A lower bound worked in full for singlet H₂PB, (4e, 4o)

The model geometry, chosen for the singlet, is Cs, with these bond lengths in Å: B–P 1.95; each P–H 1.44. Angles: H1–P–H2 93°, H1–P–B 84°. H is the Coulomb Hamiltonian of 4 electrons in the 4 natural orbitals of a ¹A′ CASSCF/cc-pVDZ solution, with 9 inner orbitals (8 a′, 1 a″) kept full.

Orbitals (Cs labels; main atomic weights):
1 (a′): σ(P–H); P 3p 49%, H 1s 42%
2 (a″): σ(P–H); H 1s 51%, P 3p 44%
3 (a″): σ*(P–H); P 3p 47%, H 1s 47%
4 (a′): σ*(P–H); H 1s 50%, P 3p 31%

With E_pq = Σ_σ a†_pσ a_qσ, and leaving out the constant energy of the nuclei and inner orbitals, H = Σ h_pq E_pq + ½ Σ (pq|rs)(E_pq E_rs − δ_qr E_ps). The integrals below, rounded to whole millihartrees (mEh), define this finite model, whose lower bounds say nothing about the continuum. Those not related to them by permutation symmetry are zero.
h₁₁ = −1732, h₂₂ = −1692, h₃₃ = −1098, h₄₄ = −1116, h₁₄ = 15, h₂₃ = −47
(11|11) = 437, (22|22) = 432, (33|33) = 425, (44|44) = 476, (11|22) = 416, (11|33) = 399, (11|44) = 441, (22|33) = 414, (22|44) = 431, (33|44) = 424
(12|12) = 110, (13|13) = 58, (14|14) = 79, (23|23) = 87, (24|24) = 75, (34|34) = 111
(11|14) = 4, (11|23) = 41, (12|13) = 65, (12|24) = 71, (12|34) = 100, (13|24) = 63, (13|34) = 72, (14|22) = 27, (14|23) = 64, (14|33) = 29, (14|44) = 23, (22|23) = 32, (23|33) = 24, (23|44) = 58, (24|34) = 81

Enclose its lowest singlet energy E by a trial state and a certificate short enough to check.

Energy bounds are rounded outwards (lower ones down, upper ones up), and floors on eigenvalues and the certificate's constant are rounded down. Gaps come from the printed energies.

The determinant Φ with occupations |2200⟩ has E₀ = 2h₁₁ + 2h₂₂ + (11|11) + (22|22) + 4(11|22) − 2(12|12) = −4535. These orthogonal functions have its spin:
E₃₂²Φ/2, with coupling to Φ (23|23) = 87, lies −2h₂₂ + 2h₃₃ − (22|22) + (33|33) − 4(11|22) + 4(11|33) + 2(12|12) − 2(13|13) = 1217 above it
E₄₁²Φ/2, with coupling to Φ (14|14) = 79, lies −2h₁₁ + 2h₄₄ − (11|11) + (44|44) − 4(11|22) + 4(22|44) + 2(12|12) − 2(24|24) = 1401 above it
E₃₁E₄₂Φ, with squared norm 4 and coupling to Φ 4(13|24) − 2(14|23) = 124
E₄₂²Φ/2, with coupling to Φ (24|24) = 75
E₃₁²Φ/2, with coupling to Φ (13|13) = 58
On Φ and these, H − E₀ has the lower triangle [0; 87, 1217; 79, 0, 1401; 124, −328, −328, 5446; 75, 111, 110, 52, 1358; 58, 110, 111, 52, 0, 1294]. The coefficients 1, −0.07, −0.06, −0.03, −0.04, −0.03 give E ≤ −4535 − 19.6631/1.0146 ≤ −4554.38. Full CI, which is numerically exact, gives E ≤ −4565.974, so the correlation energy E₀ − E is 30.974 mEh.

On 4 electrons, H is a sum over pairs of K = (h + h′)/3 + v, where h and h′ act on the pair's two electrons and v is their repulsion. A singlet has on average 3 singlet and 3 triplet pairs. Each costs at least K's lowest eigenvalue for its spin (the D condition). The normalized pair 11 has 2×(−1732)/3 + 437 = −717.7, and 12 has (−1732 − 1692)/3 + 416 ± 110. Here are K's blocks, as rounded lower triangles, each with a floor on its eigenvalues that was proved by exact elimination.
Singlet 11, 14, 22, 23, 33, 44: [−717.7; 12.7, −429.3; 110.0, 100.4, −696.0; 91.9, 163.0, 23.1, −429.0; 58.0, 101.8, 87.0, 11.8, −307.0; 79.0, 39.6, 75.0, 114.6, 111.0, −268.0] ≥ −842.1
Singlet 12, 13, 24, 34: [−615.3; 90.3, −486.3; 103.0, 164.0, −430.0; 127.0, 106.0, 123.3, −203.0] ≥ −676.1
Triplet 12, 13, 24, 34: [−835.3; −39.7, −602.3; 39.0, 36.0, −580.0; −1.0, 38.0, −38.7, −425.0] ≥ −849.7
Triplet 14, 23: [−587.3; 37.0, −603.0] ≥ −633.0
So E ≥ −3×842.1 − 3×849.7 = −5075.4, a gap of 1645% of the correlation energy.

Holes give the Q condition. The full shell has the Fock elements F₁₁ = −1732 + 437 + 2×416 − 110 + 2×399 − 58 + 2×441 − 79 = 970, F₂₂ = −1692 + 432 + 2×416 − 110 + 2×414 − 87 + 2×431 − 75 = 990, F₃₃ = −1098 + 425 + 2×399 − 58 + 2×414 − 87 + 2×424 − 111 = 1545, F₄₄ = −1116 + 476 + 2×441 − 79 + 2×431 − 75 + 2×424 − 111 = 1687, F₁₄ = 11 and F₂₃ = 61, and the energy tr(h + F) = −446. Its 4 holes have −F for h and the same repulsion, and form 3 singlet and 3 triplet pairs.
Singlet 11, 14, 22, 23, 33, 44: [−209.7; 0.5, −365.7; 110.0, 100.4, −228.0; 91.9, 163.0, 16.5, −344.0; 58.0, 101.8, 87.0, 5.2, −605.0; 79.0, 27.3, 75.0, 114.6, 111.0, −648.7] ≥ −774.4
Singlet 12, 13, 24, 34: [−127.3; 85.7, −381.3; 94.3, 164.0, −386.3; 127.0, 97.3, 118.7, −542.3] ≥ −617.8
Triplet 12, 13, 24, 34: [−347.3; −44.3, −497.3; 47.7, 36.0, −536.3; −1.0, 46.7, −43.3, −764.3] ≥ −782.7
Triplet 14, 23: [−523.7; 37.0, −518.0] ≥ −558.0
So E ≥ −446 − 3×774.4 − 3×782.7 = −5117.3, a gap of 1780%.

Subtracting squares first does better. Let γ_pq = ⟨E_pq⟩ and Γ_pq,rs = Σ_στ ⟨a†_pσ a†_qτ a_sτ a_rσ⟩ = Γ_qp,sr = Γ_rs,pq in a real state, so that ⟨H⟩ = Σ h_pq γ_pq + ½ Σ (pr|qs) Γ_pq,rs. ‖B‖² is ⟨B†B⟩ summed over any spin components, P†_pq = a†_p↑a†_q↓ + a†_q↑a†_p↓ (one term if p = q), and σ_pq = a†_p σ a_q with Pauli's matrices.
s₁ = ‖P†₁₂ + 0.92P†₁₃ + 0.81P†₂₄ + 0.1P†₃₄‖² = 5.025 − 1.8464γ₁₁ − 1.6561γ₂₂ − 0.8564γ₃₃ − 0.6661γ₄₄ − 1.804γ₁₄ − 2.002γ₂₃ + Γ₁₂,₁₂ + Γ₁₂,₂₁ + 0.8464Γ₁₃,₁₃ + 0.8464Γ₁₃,₃₁ + 0.6561Γ₂₄,₂₄ + 0.6561Γ₂₄,₄₂ + 0.01Γ₃₄,₃₄ + 0.01Γ₃₄,₄₃ + 1.84Γ₁₂,₁₃ + 1.62Γ₁₂,₂₄ + 1.84Γ₁₂,₃₁ + 0.2Γ₁₂,₃₄ + 1.62Γ₁₂,₄₂ + 0.2Γ₁₂,₄₃ + 1.4904Γ₁₃,₂₄ + 0.184Γ₁₃,₃₄ + 1.4904Γ₁₃,₄₂ + 0.184Γ₁₃,₄₃ + 0.162Γ₂₄,₃₄ + 0.162Γ₂₄,₄₃
s₂ = ‖P†₂₂ + 0.98P†₁₁ + 0.14P†₄₄ + 0.12P†₃₃‖² = 1.9944 − 0.9604γ₁₁ − γ₂₂ − 0.0144γ₃₃ − 0.0196γ₄₄ + 0.4802Γ₁₁,₁₁ + 0.5Γ₂₂,₂₂ + 0.0072Γ₃₃,₃₃ + 0.0098Γ₄₄,₄₄ + 0.98Γ₁₁,₂₂ + 0.1176Γ₁₁,₃₃ + 0.1372Γ₁₁,₄₄ + 0.12Γ₂₂,₃₃ + 0.14Γ₂₂,₄₄ + 0.0168Γ₃₃,₄₄
s₃ = ‖P†₁₄ + 0.79P†₂₃ + 0.6P†₂₂ + 0.06P†₃₃‖² = 3.6118 − γ₁₁ − 0.9841γ₂₂ − 0.6277γ₃₃ − γ₄₄ − 1.0428γ₂₃ + Γ₁₄,₁₄ + Γ₁₄,₄₁ + 0.18Γ₂₂,₂₂ + 0.6241Γ₂₃,₂₃ + 0.6241Γ₂₃,₃₂ + 0.0018Γ₃₃,₃₃ + 1.2Γ₁₄,₂₂ + 1.58Γ₁₄,₂₃ + 1.58Γ₁₄,₃₂ + 0.12Γ₁₄,₃₃ + 0.948Γ₂₂,₂₃ + 0.036Γ₂₂,₃₃ + 0.0948Γ₂₃,₃₃
s₄ = ‖P†₁₂ − 0.88P†₁₃ − 0.24P†₂₄ + 0.09P†₃₄‖² = 3.6802 − 1.7744γ₁₁ − 1.0576γ₂₂ − 0.7825γ₃₃ − 0.0657γ₄₄ + 0.6384γ₁₄ + 1.8032γ₂₃ + Γ₁₂,₁₂ + Γ₁₂,₂₁ + 0.7744Γ₁₃,₁₃ + 0.7744Γ₁₃,₃₁ + 0.0576Γ₂₄,₂₄ + 0.0576Γ₂₄,₄₂ + 0.0081Γ₃₄,₃₄ + 0.0081Γ₃₄,₄₃ − 1.76Γ₁₂,₁₃ − 0.48Γ₁₂,₂₄ − 1.76Γ₁₂,₃₁ + 0.18Γ₁₂,₃₄ − 0.48Γ₁₂,₄₂ + 0.18Γ₁₂,₄₃ + 0.4224Γ₁₃,₂₄ − 0.1584Γ₁₃,₃₄ + 0.4224Γ₁₃,₄₂ − 0.1584Γ₁₃,₄₃ − 0.0432Γ₂₄,₃₄ − 0.0432Γ₂₄,₄₃
s₅ = ‖P†₂₃ + 0.7P†₁₄ + 0.61P†₁₁ + 0.07P†₄₄‖² = 3.357 − 0.8621γ₁₁ − γ₂₂ − γ₃₃ − 0.4949γ₄₄ − 0.952γ₁₄ + 0.18605Γ₁₁,₁₁ + 0.49Γ₁₄,₁₄ + 0.49Γ₁₄,₄₁ + Γ₂₃,₂₃ + Γ₂₃,₃₂ + 0.00245Γ₄₄,₄₄ + 0.854Γ₁₁,₁₄ + 1.22Γ₁₁,₂₃ + 0.0427Γ₁₁,₄₄ + 1.4Γ₁₄,₂₃ + 1.4Γ₁₄,₃₂ + 0.098Γ₁₄,₄₄ + 0.14Γ₂₃,₄₄
s₆ = ‖σ₂₃ + 0.93σ₁₄ − 0.13σ₃₂ − 0.12σ₄₁‖² = 0.0432γ₁₁ + 0.0507γ₂₂ + 3γ₃₃ + 2.5947γ₄₄ − 1.7586Γ₁₄,₁₄ − 0.8793Γ₁₄,₄₁ − 2.0338Γ₂₃,₂₃ − 1.0169Γ₂₃,₃₂ + 0.6696Γ₁₁,₄₄ + 0.9636Γ₁₂,₃₄ + 0.4818Γ₁₂,₄₃ − 3.7824Γ₁₃,₂₄ − 1.8912Γ₁₃,₄₂ + 0.78Γ₂₂,₃₃
s₇ = ‖σ₂₄ + 0.89σ₁₃ − 0.1σ₄₂ − 0.08σ₃₁‖² = 0.0192γ₁₁ + 0.03γ₂₂ + 2.3763γ₃₃ + 3γ₄₄ − 1.597Γ₁₃,₁₃ − 0.7985Γ₁₃,₃₁ − 2.02Γ₂₄,₂₄ − 1.01Γ₂₄,₄₂ + 0.4272Γ₁₁,₃₃ + 0.338Γ₁₂,₃₄ + 0.676Γ₁₂,₄₃ − 3.592Γ₁₄,₂₃ − 1.796Γ₁₄,₃₂ + 0.6Γ₂₂,₄₄
s₈ = ‖E₂₃ + 0.61E₁₄ + 0.14E₃₂ + 0.13E₄₁‖² = 0.0169γ₁₁ + 0.0196γ₂₂ + γ₃₃ + 0.3721γ₄₄ + 0.389Γ₁₄,₄₁ + 1.0196Γ₂₃,₃₂ + 0.1586Γ₁₁,₄₄ + 0.4308Γ₁₂,₄₃ + 1.2564Γ₁₃,₄₂ + 0.28Γ₂₂,₃₃
s₉ = ‖P†₂₄ − 0.58P†₁₃ − 0.27P†₁₂ − 0.03P†₃₄‖² = 2.8204 − 0.4093γ₁₁ − 1.0729γ₂₂ − 0.3373γ₃₃ − 1.0009γ₄₄ + 0.5052γ₁₄ − 0.2532γ₂₃ + 0.0729Γ₁₂,₁₂ + 0.0729Γ₁₂,₂₁ + 0.3364Γ₁₃,₁₃ + 0.3364Γ₁₃,₃₁ + Γ₂₄,₂₄ + Γ₂₄,₄₂ + 0.0009Γ₃₄,₃₄ + 0.0009Γ₃₄,₄₃ + 0.3132Γ₁₂,₁₃ − 0.54Γ₁₂,₂₄ + 0.3132Γ₁₂,₃₁ + 0.0162Γ₁₂,₃₄ − 0.54Γ₁₂,₄₂ + 0.0162Γ₁₂,₄₃ − 1.16Γ₁₃,₂₄ + 0.0348Γ₁₃,₃₄ − 1.16Γ₁₃,₄₂ + 0.0348Γ₁₃,₄₃ − 0.06Γ₂₄,₃₄ − 0.06Γ₂₄,₄₃

In ⟨H⟩ − 90.5s₁ − 110s₂ − 103s₃ − 27s₄ − 92s₅ − 58.5s₆ − 69.1s₇ − 15s₈ − 2s₉, these coefficients change:
constant: −5.025×90.5 − 1.9944×110 − 3.6118×103 − 3.6802×27 − 3.357×92 − 2.8204×2 ≥ −1460.02
γ₁₁: −1732 + 1.8464×90.5 + 0.9604×110 + 103 + 1.7744×27 + 0.8621×92 − 0.0432×58.5 − 0.0192×69.1 − 0.0169×15 + 0.4093×2 ≈ −1232.32
γ₂₂: −1692 + 1.6561×90.5 + 110 + 0.9841×103 + 1.0576×27 + 92 − 0.0507×58.5 − 0.03×69.1 − 0.0196×15 + 1.0729×2 ≈ −1213.39
γ₃₃: −1098 + 0.8564×90.5 + 0.0144×110 + 0.6277×103 + 0.7825×27 + 92 − 3×58.5 − 2.3763×69.1 − 15 + 0.3373×2 ≈ −1195.16
γ₄₄: −1116 + 0.6661×90.5 + 0.0196×110 + 103 + 0.0657×27 + 0.4949×92 − 2.5947×58.5 − 3×69.1 − 0.3721×15 + 1.0009×2 ≈ −1265.93
γ₁₄: 30 + 1.804×90.5 − 0.6384×27 + 0.952×92 − 0.5052×2 ≈ 262.6
γ₂₃: −94 + 2.002×90.5 + 1.0428×103 − 1.8032×27 + 0.2532×2 ≈ 146.41
Γ₁₁,₁₁: 218.5 − 0.4802×110 − 0.18605×92 ≈ 148.56
Γ₁₂,₁₂: 416 − 90.5 − 27 − 0.0729×2 ≈ 298.35
Γ₁₂,₂₁: 110 − 90.5 − 27 − 0.0729×2 ≈ −7.65
Γ₁₃,₁₃: 399 − 0.8464×90.5 − 0.7744×27 + 1.597×69.1 − 0.3364×2 ≈ 411.17
Γ₁₃,₃₁: 58 − 0.8464×90.5 − 0.7744×27 + 0.7985×69.1 − 0.3364×2 ≈ 15
Γ₁₄,₁₄: 441 − 103 − 0.49×92 + 1.7586×58.5 ≈ 395.8
Γ₁₄,₄₁: 79 − 103 − 0.49×92 + 0.8793×58.5 − 0.389×15 ≈ −23.48
Γ₂₂,₂₂: 216 − 0.5×110 − 0.18×103 = 142.46
Γ₂₃,₂₃: 414 − 0.6241×103 − 92 + 2.0338×58.5 ≈ 376.7
Γ₂₃,₃₂: 87 − 0.6241×103 − 92 + 1.0169×58.5 − 1.0196×15 ≈ −25.09
Γ₂₄,₂₄: 431 − 0.6561×90.5 − 0.0576×27 + 2.02×69.1 − 2 ≈ 507.65
Γ₂₄,₄₂: 75 − 0.6561×90.5 − 0.0576×27 + 1.01×69.1 − 2 ≈ 81.86
Γ₃₃,₃₃: 212.5 − 0.0072×110 − 0.0018×103 ≈ 211.52
Γ₃₄,₃₄: 424 − 0.01×90.5 − 0.0081×27 − 0.0009×2 ≈ 422.87
Γ₃₄,₄₃: 111 − 0.01×90.5 − 0.0081×27 − 0.0009×2 ≈ 109.87
Γ₄₄,₄₄: 238 − 0.0098×110 − 0.00245×92 ≈ 236.7
Γ₁₁,₁₄: 8 − 0.854×92 ≈ −70.57
Γ₁₁,₂₂: 110 − 0.98×110 = 2.2
Γ₁₁,₂₃: 130 − 1.22×92 = 17.76
Γ₁₁,₃₃: 58 − 0.1176×110 − 0.4272×69.1 ≈ 15.54
Γ₁₁,₄₄: 79 − 0.1372×110 − 0.0427×92 − 0.6696×58.5 − 0.1586×15 ≈ 18.43
Γ₁₂,₁₃: 82 − 1.84×90.5 + 1.76×27 − 0.3132×2 ≈ −37.63
Γ₁₂,₂₄: 142 − 1.62×90.5 + 0.48×27 + 0.54×2 = 9.43
Γ₁₂,₃₁: 130 − 1.84×90.5 + 1.76×27 − 0.3132×2 ≈ 10.37
Γ₁₂,₃₄: 126 − 0.2×90.5 − 0.18×27 − 0.9636×58.5 − 0.338×69.1 − 0.0162×2 ≈ 23.28
Γ₁₂,₄₂: 54 − 1.62×90.5 + 0.48×27 + 0.54×2 = −78.57
Γ₁₂,₄₃: 128 − 0.2×90.5 − 0.18×27 − 0.4818×58.5 − 0.676×69.1 − 0.4308×15 − 0.0162×2 ≈ 23.65
Γ₁₃,₂₄: 200 − 1.4904×90.5 − 0.4224×27 + 3.7824×58.5 + 1.16×2 ≈ 277.3
Γ₁₃,₃₄: 144 − 0.184×90.5 + 0.1584×27 − 0.0348×2 ≈ 131.56
Γ₁₃,₄₂: 128 − 1.4904×90.5 − 0.4224×27 + 1.8912×58.5 − 1.2564×15 + 1.16×2 ≈ 75.82
Γ₁₃,₄₃: 58 − 0.184×90.5 + 0.1584×27 − 0.0348×2 ≈ 45.56
Γ₁₄,₂₂: 142 − 1.2×103 = 18.4
Γ₁₄,₂₃: 200 − 1.58×103 − 1.4×92 + 3.592×69.1 ≈ 156.67
Γ₁₄,₃₂: 126 − 1.58×103 − 1.4×92 + 1.796×69.1 ≈ −41.44
Γ₁₄,₃₃: 144 − 0.12×103 = 131.64
Γ₁₄,₄₄: 46 − 0.098×92 ≈ 36.98
Γ₂₂,₂₃: 64 − 0.948×103 ≈ −33.64
Γ₂₂,₃₃: 87 − 0.12×110 − 0.036×103 − 0.78×58.5 − 0.28×15 ≈ 20.26
Γ₂₂,₄₄: 75 − 0.14×110 − 0.6×69.1 = 18.14
Γ₂₃,₃₃: 48 − 0.0948×103 ≈ 38.24
Γ₂₃,₄₄: 162 − 0.14×92 = 149.12
Γ₂₄,₃₄: 116 − 0.162×90.5 + 0.0432×27 + 0.06×2 ≈ 102.63
Γ₂₄,₄₃: 162 − 0.162×90.5 + 0.0432×27 + 0.06×2 ≈ 148.63
Γ₃₃,₄₄: 111 − 0.0168×110 ≈ 109.15
Sharing each, unrounded, among its equal moments gives new integrals, and a new K.
Singlet 11, 14, 22, 23, 33, 44: [−524.43; 12.00, −460.43; 2.20, 13.01, −524.01; 12.56, 57.62, 10.72, −451.24; 15.54, 93.08, 20.26, 61.55, −373.73; 18.43, 88.05, 18.14, 105.44, 109.15, −370.56] ≥ −527.00
Singlet 12, 13, 24, 34: [−524.53; 10.78, −382.99; 9.20, 176.56, −236.93; 23.46, 132.32, 150.03, −287.61] ≥ −527.00
Triplet 12, 13, 24, 34: [−509.24; 0.40, −412.98; 0.23, 100.74, −400.65; −0.18, −0.77, 1.40, −507.36] ≥ −509.26
Triplet 14, 23: [−413.48; 99.05, −401.07] ≥ −506.52
So E ≥ −1460.02 − 3×527.00 − 3×509.26 = −4568.80, a gap of 9.1%, and with the short trial state −4568.80 ≤ E ≤ −4554.38.

What each square buys, with the weights optimized afresh each time:
square | E ≥ with those up to it | E ≥ with all but it
s₁ | −4826 | −4785
s₂ | −4668.3 | −4778
s₃ | −4655.5 | −4624.1
s₄ | −4639.6 | −4616.7
s₅ | −4608.6 | −4614.4
s₆ | −4593.3 | −4594.1
s₇ | −4571.7 | −4592.8
s₈ | −4568.7 | −4571.5
s₉ | −4568.5 | −4568.7

A semidefinite program over all squares of aa, a†a† and a†a (DQG) certifies −4566.637 (a gap of 2.1%, in 0.02 s). Adding T1 and T2′, the sums of two squares of cubic operators whose three-electron terms cancel, gives −4565.975 (exact but for rounding).